Quantum Max Cut on a graph with 14 vertices and 18 edges

On 14 qubits, hᵢⱼ = (1 − SWAPᵢⱼ)/2 projects on a singlet. Bound the top eigenvalue λ of Σ hᵢⱼ over the 18 edges 1–2, 2–3, 2–9, 2–11, 3–4, 4–5, 4–13, 5–6, 5–13, 6–7, 7–8, 7–9, 7–11, 9–10, 10–11, 10–12, 10–14, 13–14.

Bounds are rounded outwards (lower ones down, upper ones up). Percentages come from the printed bounds, and the share of λ that the matching achieves is rounded down.

Any state's score bounds λ from below. A maximum cut, {1,3,6,8,9,11,12,13,14} | {2,4,5,7,10}, misses 4–5, 13–14, and scores 16/2 as a product state. Singlets on the matching 2–11, 3–4, 5–6, 7–8, 10–12, 13–14 leave 1/4 on the other edges, and score 6 + 12/4 = 9.

From above, a star of d edges has Σh ≤ (d+1)/2, so the positive parts of 2⟨h⟩ − 1 form a fractional matching. Its dual, yᵢ + yⱼ ≥ 1 with y = 1 on {2,3,5,7,10,13} (0 elsewhere), gives λ ≤ (18 + 6)/2 = 12.

Squares of Hermitian operators are nonnegative, and expand by h² = h and {hᵢⱼ, hᵢₖ} = (hᵢⱼ + hᵢₖ − hⱼₖ)/2. Images are under the 12 symmetries generated by (5 13)(6 14)(7 10)(8 12), (9 11) and (1 8)(2 7)(3 6)(4 5).
  (7 − 3(h₁,₂ + h₂,₉ + h₂,₁₁) − 2h₂,₃)² = 49 − 21(h₁,₂ + h₂,₉ + h₂,₁₁) − 15h₂,₃ − 3(h₁,₃ + h₃,₉ + h₃,₁₁) − 4.5(h₁,₉ + h₁,₁₁ + h₉,₁₁), weight 40, 3 images
  (9 − 5h₂,₃ − 7h₃,₄)² = 81 − 47.5h₂,₃ − 59.5h₃,₄ − 17.5h₂,₄, weight 5, 3 images
  (7 − 5h₃,₄ − 3(h₄,₅ + h₄,₁₃))² = 49 − 30h₃,₄ − 21(h₄,₅ + h₄,₁₃) − 7.5(h₃,₅ + h₃,₁₃) − 4.5h₅,₁₃, weight 18, 3 images
The weighted sum is ≥ 0, with constant 3×40×49 + 3×5×81 + 3×18×49 = 9741. Dropping non-edges, each coefficient of −h should reach 840:
  1–2, 7–8, 10–12: 40×21 = 840
  2–3, 6–7, 10–14: 40×15 + 5×47.5 = 837.5, short by 2.5 each
  2–9, 2–11, 7–9, 7–11, 9–10, 10–11: 40×21 = 840
  3–4, 5–6, 13–14: 5×59.5 + 18×30 = 837.5, short by 2.5 each
  4–5, 4–13, 5–13: 2×18×21 + 18×4.5 = 837, short by 3 each
Since h ≤ 1, λ ≤ (9741 + 24)/840 = 11.625.

Diagonalization certifies 10.8118 ≤ λ ≤ 10.8119. Measured from the lower end, the stars are 11% off and these squares 7.5%. At level k of a hierarchy, a semidefinite program finds the best sum of squares of degree-k polynomials in Paulis or swaps:
  Pauli level 1 (21 moments): λ ≤ 15.9155, 47% off
  swap level 1 (447 moments, 0.2 s): λ ≤ 11.0523, 2.2% off
  Pauli level 2 (447 moments, 0.6 s): λ ≤ 10.9119, 0.93% off
  swap level 1 plus products of two edges (1200 moments, 2 s): λ ≤ 10.8297, 0.17% off

Uncertified ⟨h⟩ at swap level 1 (in brackets, the top eigenstate), for one edge of each symmetry class: 0.67 (0.73) on 1–2, 0.53 (0.42) on 2–3, 0.60 (0.58) on 2–9, 0.84 (0.90) on 3–4, 0.46 (0.39) on 4–5.

Total spin 7 scores 0. For each lower total spin S, the top eigenvalue, and its bound from swap level 1 with ⟨hS²⟩ = S(S+1)⟨h⟩ imposed:
  S = 6, irrep [13,1], dimension 14 − 1 = 13: x/2 ≈ 3.135, where x⁴ − 11x³ + 36x² − 42x + 14 = 0; bound 3.135
  S = 5, irrep [12,2], dimension 91 − 14 = 77: 5.530; bound 5.823
  S = 4, irrep [11,3], dimension 364 − 91 = 273: 7.637; bound 8.152
  S = 3, irrep [10,4], dimension 1001 − 364 = 637: 9.568; bound 9.862
  S = 2, irrep [9,5], dimension 2002 − 1001 = 1001: 10.422; bound 10.825
  S = 1, irrep [8,6], dimension 3003 − 2002 = 1001: 10.812; bound 10.992
  S = 0, irrep [7,7], dimension 3432 − 3003 = 429: 10.407; bound 10.743
Only S = 1 and 2 have bounds reaching λ.

By the printed squares alone, the matching achieves 9/11.625 ≥ 77.4% of λ.